Carrying a lower bound's operators from one molecule to another: 3 electrons in 5 orbitals of GeAs at 3.55 Å

GeAs, with its nuclei 3.55 Å apart along z. We keep 3 electrons in 5 atom-centred combinations of ROHF/def2-TZVP orbitals of the doublet, and freeze the other 62. They are 1 = sp(Ge→As), 2 = p(As→Ge), 3 = p(As), 4 = p(Ge), 5 = p′(Ge).

Let a_p and b_p remove an up and a down electron from orbital p, and E_pq = a_p†a_q + b_p†b_q. Then H = Σ h_pq E_pq + ½ Σ (pq|rs) (E_pq E_rs − δ_qr E_ps) is defined by these rounded integrals, with h_pq = h_qp and (pq|rs) = (qp|rs) = (rs|pq). Any others are set to zero. That can drop small repulsion integrals. With that and the rounding, this H is only a model of the active space. Energies are in millihartree.
h11 = −803, h22 = −716, h33 = −685, h44 = −724, h55 = −725, h12 = −66, h35 = −13
(11|11) = 379, (11|22) = 188, (11|33) = 166, (11|44) = 318, (11|55) = 322, (22|22) = 393, (22|33) = 344, (22|44) = 157, (22|55) = 152, (33|33) = 385, (33|44) = 144, (33|55) = 140, (44|44) = 354, (44|55) = 317, (55|55) = 363
(12|12) = 5, (14|14) = 25, (15|15) = 26, (23|23) = 23, (45|45) = 20
(11|12) = 7, (33|12) = −3, (33|35) = −2
(13|15) = 2, (15|23) = 3

E₀ is the lowest energy of this finite-basis H for 3 electrons with total spin 1/2. ⟨H⟩ is linear in the moments γ_pq = ⟨E_pq⟩ and Γ(pq|rs) = ⟨E_pq E_rs⟩ − δ_qr γ_ps, the spin-free one- and two-electron reduced density matrices (RDMs). As H is real, we can take the state to be real, with γ_pq = γ_qp and Γ(pq|rs) = Γ(rs|pq) = Γ(qp|sr). Minimizing ⟨H⟩ over all values of the moments that meet a chosen set of necessary conditions is a semidefinite program, and gives a lower bound (the variational 2-RDM method, or bootstrap).

Our operators are the excitations E_pq, the triplet excitations M_pq = √6 b_p†a_q, the singlet pairs S_pq = b_q a_p + b_p a_q, the triplet pairs T_pq = √6 a_q a_p, the hole pairs S† and T†, and c_p = √2 a_p and c†. The square roots only clear fractions. Averaging a state over all directions of its spin leaves γ and Γ unchanged, so we always do so, for trial states too. Then γ and Γ determine the averages of our operators' products. Normal ordering gives
⟨E_pq†E_rs⟩ = δ_pr γ_qs + Γ(qp|rs)
⟨M_pq†M_rs⟩ = 3δ_pr γ_qs − Γ(qp|rs) − 2Γ(qs|rp)
⟨S_pq†S_rs⟩ = Γ(pr|qs) + Γ(ps|qr)
⟨c_p†c_q⟩ = γ_pq
For holes, add 2δ_pq w_rs + 2δ_rs w_pq − δ_ps w_rq − δ_rq w_ps to each Γ(pq|rs), where w = δ − γ.

The N-representability conditions that we impose are:
- Sum rules, two for the number of electrons and one for the total spin: Σ γ_pp = 3, Σ_r Γ(pq|rr) = 2γ_pq and Σ Γ(pq|qp) = 0.
- Box bounds: 0 ≤ γ_pp ≤ 2, 0 ≤ Γ(pp|qq) ≤ 4, and any other γ is within ±1 and Γ within ±2.
- ⟨A†A⟩ ≥ 0 for each single operator A above.
- The square O†O has ⟨O†O⟩ ≥ 0 for every real combination O of the operators in a chosen basis, so that their moment matrix ⟨A†B⟩ is positive semidefinite. It has a block for each type of operator, and the constant 1 counts as type E. Complete blocks give the P (S, T), Q (S†, T†) and G (E, M) conditions.

This H is small enough to diagonalize, so we do that first. To make a trial state, we take the main kets of the exact lowest state, and optimize and round their amplitudes. This trial state, which we don't normalize, gives an upper bound. In its kets, pq creates the singlet pair a_p†b_q† + a_q†b_p†, pp creates a_p†b_p†, and a lone p creates a_p†.
ψ = 20|12 5⟩ + 13|11 3⟩ + 11|22 5⟩ + 8|12 3⟩ + 7|11 5⟩ + 5|15 2⟩ + 2|22 3⟩ − 2|44 3⟩
Its energy is U ≈ −1667.084. The orbitals hold 1.08, 0.91, 0.27, 0.01 and 0.73 electrons. By the gap we mean U minus the lower bound, and by a gain or loss a rise or fall of the lower bound. We also solve with complete blocks beforehand, and use that bound and E₀ to judge our progress and decide when to stop.

We start with these operators in the basis:
Complete blocks: c, c†
Block E: all but E13, E23, E31, E32, E34, E35, E43 and E53
Block M: all but M13, M23, M31, M32, M34, M35, M43 and M53
Block S: all but S13, S23, S34 and S35
Block S†: all but S13†, S23†, S34† and S35†
Block T: all but T13, T23, T34 and T35
Block T†: all but T13†, T23†, T34† and T35†
The bound is then −1729.0.

At each step we look for single operators or small groups that would rule out the current minimizer, and shortlist them, mainly by cheap estimates that use ψ. We try each candidate by solving again, and keep the one that raises the bound most per operator. Those that we show or work through are picked afterwards: the winner, and a sample that favours large gains and violations. Choices are made before rounding, and ties or very near ties are broken arbitrarily. Gains, losses and computed bounds follow from the rounded gaps, so a very small gain or loss shows as zero. Moments, matrix entries, weights and other diagnostics are each rounded from unrounded values, so they can disagree in the last digits, or show as zero when small. Numbers are computed in floating point unless they are called proved. Proved bounds are rounded outwards, and the windows between them come from the printed numbers, as do percentages. By the minimizer we mean the optimal moments, taken near their analytic centre if they aren't unique.

In tables, O combines the new operators, and perhaps some already in the basis, so that its square has a negative average at the minimizer.

Steps 1 to 4, showing only what we keep:
step | gap | add | O | ⟨O†O⟩ | in ψ | gain
1 | 61.9 | E32 | E15 + E32 | −3.4 | 1.0 | 21.3
2 | 40.6 | S35 | S33 − 0.9 S35 | −6.5 | 0 | 15.2
3 | 25.37 | E31 | E51 + 0.9 E31 | −2.5 | 0.79 | 6.37
4 | 19.00 | E23 | E15 + 0.7 E23 | −0.22 | 0.028 | 1.10

The dual solution is a certificate: it writes ⟨H⟩ as the bound plus nonnegative terms, such as weighted squares. A term's slack is its value in ψ, so the slacks add up to the gap and show where the bound, or ψ, falls short. In a tight certificate, an operator's square can therefore have a large weight only if the operator nearly annihilates ψ. A certificate's split into squares isn't unique, so squares that we quote in different places can come from different splits.

Step 5. The gap is 17.90. We try 20 candidates, and show 10.
Slack in each block or other part of the certificate, leaving out any that rounds to zero: single operators 1.7, E 6.3, M 2.0, S 3.3, S† 0.2, T 0.6, c 3.8.
Terms with most slack, taking at most one from each block: the square of E22 + 0.86 E33 − 0.3 E21 − 0.91 + … with weight 138 has 3.9; the square of c3 − 0.98 c5 with weight 13 has 3.8; the square of S22 + 0.89 S33 + 0.76 S55 + 0.76 S11 + … with weight 5.2 has 1.7.
(a) The minimizer has γ35 = 0.73 (0.35 in ψ; coefficient −26 in ⟨H⟩, counting every term with this moment) and γ33 = 0.72 (0.27 in ψ). For A = S35†, B = S55† and C = S33†,
⟨A†A⟩ = 2 − γ33 − γ55 + Γ(33|55) + Γ(35|53) = 1.29
⟨A†B⟩ = −2γ35 + 2Γ(35|55) = −1.47, ⟨B†B⟩ = 4 − 4γ55 + 2Γ(55|55) = 1.03
⟨A†C⟩ = −2γ35 + 2Γ(33|35) = −1.43, ⟨B†C⟩ = 2Γ(35|35) = 0.00, ⟨C†C⟩ = 4 − 4γ33 + 2Γ(33|33) = 1.14
So O = A + 0.8B + 0.7C has ⟨O†O⟩ = −1.8, against 1.0 in ψ.
Adding S35† gains 2.52.
(b) The minimizer has γ35 = 0.73 (0.35 in ψ; coefficient −26 in ⟨H⟩) and Γ(33|55) = 0.46 (0.00 in ψ). For A = M35, B = M33 and C = M11,
⟨A†A⟩ = 3γ55 − 2Γ(33|55) − Γ(35|53) = 1.03
⟨A†B⟩ = 3γ35 − 3Γ(33|35) = 2.14, ⟨B†B⟩ = 3γ33 − 3Γ(33|33) = 2.14
⟨A†C⟩ = −Γ(11|35) − 2Γ(13|51) = 0.86, ⟨B†C⟩ = −Γ(11|33) − 2Γ(13|31) = −0.97, ⟨C†C⟩ = 3γ11 − 3Γ(11|11) = 2.14
So O = A − 0.8B − 0.5C has ⟨O†O⟩ = −2.1, against 1.4 in ψ.
Adding M35 gains 2.17.
Gains from other candidates: E13 → 0.06; M34 → 0.00; M53 → 2.34; S13 → 0.00; S23 → 0.00; S34 → 0.00; S13† → 0.00; T13 → 0.00.
We keep S35†, which puts a singlet pair into p(As) and p′(Ge).

With 5 operators added, the gap is 15.38. We stop here, and accept this gap against the 7.52 that complete blocks would leave. We try removing each operator in turn, and drop 51 that add little. We keep these, with a gap of 16.06:
Block E: 1, E11, E12, E15, E21, E22, E23, E25, E31, E32, E33, E51, E55
Block M: M11, M12, M21, M33, M55
Block S: S11, S12, S22, S33, S35, S44, S55
Block S†: S11†, S12†, S22†, S33†, S35†, S55†
Block c: c3, c5

The sum-of-squares certificate for the conditions that we chose, rounded to rational numbers and verified in exact arithmetic, proves E₀ ≥ −1683.15. These are some of its main squares:
weight | operator | slack
141 | E22 + 0.87 E33 − 0.29 E21 − 0.94 + … | 3.6
4.1 | M12 − 0.86 M11 − 0.7 M21 + 0.16 M55 + … | 0.9
3.1 | S12† + 0.83 S11† + 0.8 S22† + 0.17 S55† + … | 0.4
2.9 | S35† + 0.61 S55† + 0.58 S33† + … | 2.1
To see why M12 and M11 go together, note that M12|22 5⟩ = M11|12 5⟩. These kets have amplitudes 11 and 20 in ψ, so they cancel in M12 − 0.55 M11. Its square averages to 0.14 in ψ, against 0.73 for M12 alone.
Note that S11†|22 5⟩ = −S12†|12 5⟩. These kets have amplitudes 11 and 20 in ψ, so they cancel in S11† + 0.55 S12†. Its square averages to 0.044 in ψ, against 0.46 for S11† alone.

With the trial state, we have proved −1683.15 ≤ E₀ ≤ −1667.08, a window of 16.07. Our earlier diagonalization gave E₀ ≈ −1667.76, so the lower bound is off by 15.39 and the upper by 0.68.

The next molecule: Be₅⁻, as a straight chain with spacing 2.15 Å. It lies along z. We keep 3 electrons in 5 atom-centred combinations of ROHF/6-31G orbitals of the doublet, and freeze the other 18. They are 1 = s(Be5), 2 = sp(Be4→Be5), 3 = sp(Be5), 4 = p(Be5), 5 = py(Be5). We choose molecules whose active orbitals, when localized, have the same pattern of σ and π bonds, if any. We number each one's orbitals to match the last as well as we can, by their integrals and mean-field density, and carry each operator over by those numbers. H now has these integrals:
h11 = −757, h22 = −595, h33 = −665, h44 = −668, h55 = −672, h12 = −253, h13 = −43, h14 = 1, h23 = 59, h24 = −4, h34 = −2
(11|11) = 479, (11|22) = 331, (11|33) = 310, (11|44) = 376, (11|55) = 378, (22|22) = 501, (22|33) = 212, (22|44) = 251, (22|55) = 252, (33|33) = 408, (33|44) = 326, (33|55) = 328, (44|44) = 372, (44|55) = 333, (55|55) = 375
(12|12) = 7, (13|13) = 14, (14|14) = 68, (15|15) = 69, (23|23) = 15, (24|24) = 2, (25|25) = 2, (34|34) = 32, (35|35) = 32, (45|45) = 20
(11|12) = 6, (11|13) = −33, (11|23) = −11, (22|12) = −6, (22|13) = −28, (22|14) = 2, (22|23) = −46, (33|13) = 4, (33|14) = 2, (33|23) = 35, (44|12) = 2, (44|13) = −2, (44|14) = 2, (44|23) = 9, (55|12) = 2, (55|13) = −2, (55|23) = 9
(12|13) = −3, (13|23) = 6, (14|24) = 5, (14|34) = 24, (15|25) = 5, (15|35) = 24, (24|34) = 3, (25|35) = 3

As before, we first diagonalize H, solve with complete blocks, and make a trial state:
ψ = 50|12 3⟩ + 46|11 3⟩ + 36|22 3⟩ − 17|11 2⟩ + 10|22 1⟩ − 7|33 2⟩ + 7|44 2⟩ + 7|55 2⟩ + 6|23 1⟩ − 6|44 3⟩ − 6|55 3⟩ − 5|33 1⟩ + 4|44 1⟩ + 4|55 1⟩
Its energy is U ≈ −1642.952, and its correlation energy, counted from the determinant of its most occupied natural orbitals, is 20. The orbitals hold 1.10, 0.90, 0.95, 0.02 and 0.02 electrons, each rounded separately.

With the same 33 operators, the bound is −2286 and the gap is 643. This is what removing some of them would lose, for the last H and for this one:
operator | loss before | loss now
E15 | 3.48 | 2
E21 | 51.5 | 24
E25 | 0.37 | 2
E32 | 0.41 | 115
E51 | 6.14 | 1
M12 | 6.27 | 50
M55 | 0.38 | 1
S11† | 2.24 | 0
S35† | 2.70 | 0
c3 | 9.17 | 0

Step 1. The gap is 643. We try 46 candidates, and show 13.
Terms with most slack: 48(2 + Γ(14|43)) has 96; 48(2 + Γ(15|53)) has 96; 48(2 + Γ(14|34)) has 93.
(a) The minimizer has Γ(15|53) = −2 (0.00 in ψ; coefficient 48 in ⟨H⟩), γ33 = 0.49, γ55 = 0.02, Γ(11|33) = 0.60, Γ(13|31) = −0.14, Γ(13|55) = −0.01 and Γ(55|55) = 0.02. For O = M13 − M55,
⟨O†O⟩ = [3γ33 − 2Γ(11|33) − Γ(13|31)] + [3γ55 − 3Γ(55|55)] + 2[Γ(13|55) + 2Γ(15|53)] = 0.41 + 0.00 − 8.02 = −7.61, against 1.2 in ψ.
Adding M13 would constrain Γ(15|53), whose box-bound term has slack 96. It gains 141.
(b) The minimizer has Γ(23|32) = 0.24 (−0.51 in ψ; coefficient 15 in ⟨H⟩) and Γ(12|22) = 0.27 (0.42 in ψ; coefficient −12 in ⟨H⟩). For A = M22, B = M21 and C = M33,
⟨A†A⟩ = 3γ22 − 3Γ(22|22) = 1.78
⟨A†B⟩ = 3γ12 − 3Γ(12|22) = 1.79, ⟨B†B⟩ = 3γ11 − 2Γ(11|22) − Γ(12|21) = 1.83
⟨A†C⟩ = −Γ(22|33) − 2Γ(23|32) = −0.79, ⟨B†C⟩ = −Γ(12|33) − 2Γ(13|32) = 0.36, ⟨C†C⟩ = 3γ33 − 3Γ(33|33) = 1.46
So O = A − 0.9B + 0.6C has ⟨O†O⟩ = −0.77, against 1.4 in ψ.
Adding M22 gains 8.
(c) The minimizer has Γ(15|35) = −2 (−0.07 in ψ; coefficient 48 in ⟨H⟩). For O = S55 + 0.9 S13,
⟨O†O⟩ = 2Γ(55|55) + 0.81[Γ(11|33) + Γ(13|31)] + 3.6Γ(15|35) = 0.04 + 0.37 − 7.20 = −6.79, against 0.29 in ψ.
Adding S13 would constrain Γ(14|34) and Γ(15|35), whose box-bound terms have slack 93 + 93 = 186. It gains 243.
Gains from other candidates: E14 → 26; E24 → 6; E35 → 191; M14 → 10; M34 → 0; M44 → 20; S14 → 8; S34 → 0; S13† → 143; S23† → 18.
We keep S13, which takes a singlet pair from s(Be5) and sp(Be5). The new certificate has S13 in the square of S13 + 0.69 S22 − 0.53 S11 + 0.27 S55 + …, with weight 44, and its cross terms with S13 supply all of the coefficient 48 of Γ(15|35) in ⟨H⟩.

Step 2. The gap is 400. We try 46 candidates, and show 11.
Terms with most slack: 48(2 + Γ(14|43)) has 96; 48(2 + Γ(15|53)) has 96; the square of E22 − 0.44 E31 − 0.3 E23 − 0.73 + … with weight 93 has 45.
(a) The minimizer has Γ(15|53) = −2 (0.00 in ψ; coefficient 48 in ⟨H⟩), γ11 = 1.14, γ55 = 0.06, Γ(11|33) = 1.10, Γ(13|31) = −0.56, Γ(13|55) = 0.03 and Γ(55|55) = 0.06. For O = M55 − 0.8 M31,
⟨O†O⟩ = [3γ55 − 3Γ(55|55)] + 0.64[3γ11 − 2Γ(11|33) − Γ(13|31)] + 1.6[Γ(13|55) + 2Γ(15|53)] = 0.00 + 1.14 − 6.35 = −5.21, against 1.1 in ψ.
Adding M31 would constrain Γ(15|53), whose box-bound term has slack 96. It gains 111.
(b) The minimizer has γ34 = 1 (0.00 in ψ; coefficient −4 in ⟨H⟩) and γ14 = −1 (0.00 in ψ; coefficient 2 in ⟨H⟩). For A = E34, B = E33 and C = E31,
⟨A†A⟩ = γ44 + Γ(34|43) = 0.07
⟨A†B⟩ = γ34 + Γ(33|34) = 1.40, ⟨B†B⟩ = γ33 + Γ(33|33) = 0.95
⟨A†C⟩ = γ14 + Γ(13|34) = −1, ⟨B†C⟩ = γ13 + Γ(13|33) = 0.54, ⟨C†C⟩ = γ11 + Γ(13|31) = 0.58
So O = A − 0.7B + 0.6C has ⟨O†O⟩ = −2.9, against 0.50 in ψ.
Adding E34 would constrain γ24, γ14 and γ34, whose box-bound terms have slack 8 + 6 + 4 = 18. It gains 3.
Gains from other candidates: E14, E41 and E44 → 29; E24 → 7; E35 → 109; M13 → 110; M14 → 12; M44 → 20; S15 → 92; S24 → 0; S15† → 76.
We keep M31, which moves an electron from s(Be5) to sp(Be5) and flips its spin.

Step 3. The gap is 289.3. We try 45 candidates, and show 12.
Slack by part: box bounds 201, single operators 7, E 43, M 27, S 10, S† 1.
Terms with most slack: 48(2 + Γ(14|43)) has 96; the square of E22 − 0.38 E31 − 0.25 E21 − 0.83 + … with weight 114 has 34; the square of M31 − 0.9 M55 + 0.79 M11 + 0.73 M21 + … with weight 13 has 23.
(a) The minimizer has Γ(14|42) = −2 (0.00 in ψ; coefficient 10 in ⟨H⟩), γ11 = 1.04, γ22 = 0.78, γ44 = 0.11, Γ(11|22) = 0.46, Γ(12|12) = 0.29, Γ(12|21) = 0.46, Γ(12|44) = 0.05 and Γ(44|44) = 0.11. For O = M44 − 0.7 M12 − 0.6 M21,
⟨O†O⟩ = [3γ44 − 3Γ(44|44)] + 0.49[3γ22 − 2Γ(11|22) − Γ(12|21)] + 0.36[3γ11 − 2Γ(11|22) − Γ(12|21)] + 2.6[Γ(12|44) + 2Γ(14|42)] − 2.52Γ(12|12) = 0.00 + 0.47 + 0.63 − 10.27 − 0.73 = −9.90, against 0.1 in ψ.
Adding M44 would constrain Γ(14|43) and Γ(14|42), whose box-bound terms have slack 96 + 20 = 116. It gains 119.7.
(b) The minimizer has Γ(25|53) = −2 (0.00 in ψ; coefficient 6 in ⟨H⟩), γ55 = 0.18, Γ(25|52) = −0.09 and Γ(35|53) = −0.14. For O = E25 + E35,
⟨O†O⟩ = [γ55 + Γ(25|52)] + [γ55 + Γ(35|53)] + 2Γ(25|53) = 0.09 + 0.04 − 4.00 = −3.87, against 0.05 in ψ.
Adding E35 would constrain Γ(25|53), whose box-bound term has slack 12. It gains 15.5.
(c) The minimizer has γ13 = 0.47 (0.22 in ψ; coefficient −86 in ⟨H⟩), γ23 = −0.26 (−0.09 in ψ; coefficient 118 in ⟨H⟩), γ12 = 0.84 and γ33 = 0.89. For O = c2 − 0.9 c1 + 0.7 c3,
⟨O†O⟩ = γ22 + 0.81γ11 + 0.49γ33 − 1.8γ12 + 1.4γ23 − 1.26γ13 = 0.78 + 0.84 + 0.44 − 1.51 − 0.36 − 0.59 = −0.40, against 0.17 in ψ.
Adding c1 and c2 gains 24.5, though neither helps alone.
Gains from other candidates: E13 → 52.8; E14 → 25.6; E24 → 5.2; M14 → 11.2; M42 → 1.0; S23 → 27.5; S23† → 14.1; S34† → 0.0; T14 and T34 → 70.9.
We keep M44, which flips the spin in p(Be5).

Step 4. The gap is 169.6. We try 42 candidates, and show 12.
Slack by part: box bounds 86, single operators 7, E 42, M 27, S 7, S† 1.
(a) The minimizer has Γ(11|14) = 2 (0.00 in ψ; coefficient 0 in ⟨H⟩), γ11 = 1.03, Γ(11|11) = 0.46, Γ(11|44) = 0.12 and Γ(14|41) = −0.12. For O = M11 + 0.9 M41,
⟨O†O⟩ = [3γ11 − 3Γ(11|11)] + 0.81[3γ11 − 2Γ(11|44) − Γ(14|41)] − 5.4Γ(11|14) = 1.71 + 2.41 − 10.80 = −6.68, against 4.3 in ψ.
Adding M41 would constrain γ14, Γ(14|33), Γ(14|44), Γ(11|14) and Γ(14|55), whose box-bound terms have slack 6 + 4 + 4 + 4 + 4 = 22. It gains 5.0.
(b) The minimizer has Γ(25|35) = −2 (−0.05 in ψ; coefficient 6 in ⟨H⟩), Γ(22|33) = 0.74, Γ(23|32) = −0.05 and Γ(55|55) = 0.03. For O = S55 + 0.9 S23,
⟨O†O⟩ = 2Γ(55|55) + 0.81[Γ(22|33) + Γ(23|32)] + 3.6Γ(25|35) = 0.06 + 0.56 − 7.20 = −6.58, against 0.12 in ψ.
Adding S23 would constrain Γ(24|34) and Γ(25|35), whose box-bound terms have slack 12 + 12 = 24. It gains 27.8.
(c) The minimizer has Γ(13|22) = 0.79 (0.24 in ψ; coefficient −56 in ⟨H⟩), γ22 = 0.78, γ33 = 0.93, Γ(13|13) = −0.02, Γ(13|31) = −0.40 and Γ(22|22) = 0.30. For O = E22 − 0.9 E13 − 0.8 E31,
⟨O†O⟩ = [γ22 + Γ(22|22)] + 0.81[γ33 + Γ(13|31)] + 0.64[γ11 + Γ(13|31)] − 3.4Γ(13|22) + 1.44Γ(13|13) = 1.08 + 0.43 + 0.40 − 2.69 − 0.03 = −0.81, against 1.3 in ψ.
Adding E13 gains 50.2.
Gains from other candidates: M14 → 10.8; M32 → 46.2; S24 → 0.0; S25 → 12.1; S34 → 0.0; S23† → 14.3; S25† → 3.7; S34† → 0.0; T24 and T34 → 9.1.
We keep E13, which moves an electron from sp(Be5) to s(Be5). The new certificate has E13 in the square of E22 − 0.71 E13 + 0.69 E11 − 0.92 + …, with weight 78.

Steps 5 to 10, showing only what we keep:
step | gap | add | O | ⟨O†O⟩ | in ψ | gain
5 | 119.4 | M32 | M44 − 0.9 M32 | −6.3 | 1.2 | 31.6
6 | 87.8 | S23 | S23 + S55 | −7.6 | 0.16 | 24.6
7 | 63.2 | E14 | E14 − 0.9 E55 | −3.4 | 0.06 | 23.1
8 | 40.1 | E41 | E41 + 0.7 E31 + 0.5 E21 | −0.85 | 2.0 | 12.3
9 | 27.75 | M13 | M55 − 0.8 M13 + 0.8 M44 − 0.4 M31 | −0.87 | 1.0 | 9.26
10 | 18.49 | M23 | M13 − M55 + 0.8 M23 | −1.0 | 0.11 | 6.28

With 10 operators added, the gap is 12.21. We stop here to keep the program small. We try removing each operator in turn, and drop E15, E25, E51, S35, S35†, c3 and c5, which add little. The gap is then 12.38.

The sum-of-squares certificate for the conditions that we chose, rounded to rational numbers and verified in exact arithmetic, proves E₀ ≥ −1655.34. These are some of its main squares:
weight | operator | slack
64 | E22 − 0.68 E13 − 0.48 E33 − 0.42 E21 + … | 2.0
53 | M11 − 0.88 M12 − 0.38 M55 + 0.37 M21 + … | 1.1
50 | S11 − 0.58 S12 − 0.46 S22 − 0.41 S13 + … | 0.2
43 | E11 − 0.66 E12 − 0.42 E33 − 0.26 E13 + … | 1.2
The operator E22 − 0.9 E21 takes an electron from the antibonding combination of sp(Be4→Be5) and s(Be5), φ2 − 0.9φ1 (where φ_p is orbital p), which holds only 0.06 electrons. So its square averages to only 0.072 in ψ, against 1.2 for E22 alone.
The operator M11 + 0.9 M21 puts an electron into the bonding combination of s(Be5) and sp(Be4→Be5), φ1 + 0.9φ2, which already holds 1.94 electrons. So its square averages to only 0.10 in ψ, against 1.6 for M11 alone.
The operator S11 − 1.1 S12 takes an electron from the antibonding combination of s(Be5) and sp(Be4→Be5), φ1 − 1.1φ2, which holds only 0.06 electrons. So its square averages to only 0.12 in ψ, against 1.1 for S11 alone.

With the trial state, we have proved −1655.34 ≤ E₀ ≤ −1642.95, a window of 12.39, or 62% of ψ's correlation energy. Our earlier diagonalization gave E₀ ≈ −1643.04, so the lower bound is off by 12.30 and the upper by 0.09.

Here is a summary, with the gap that each H has if we give it the final basis, or complete blocks:
molecule | gap at first | added | dropped | kept | gap then | with the final basis | with complete blocks
1 | 61.9 | 5 | 51 | 33 | 16.06 | 74.8 | 7.52
2 | 643 | 10 | 7 | 36 | 12.38 | 12.38 | 2.931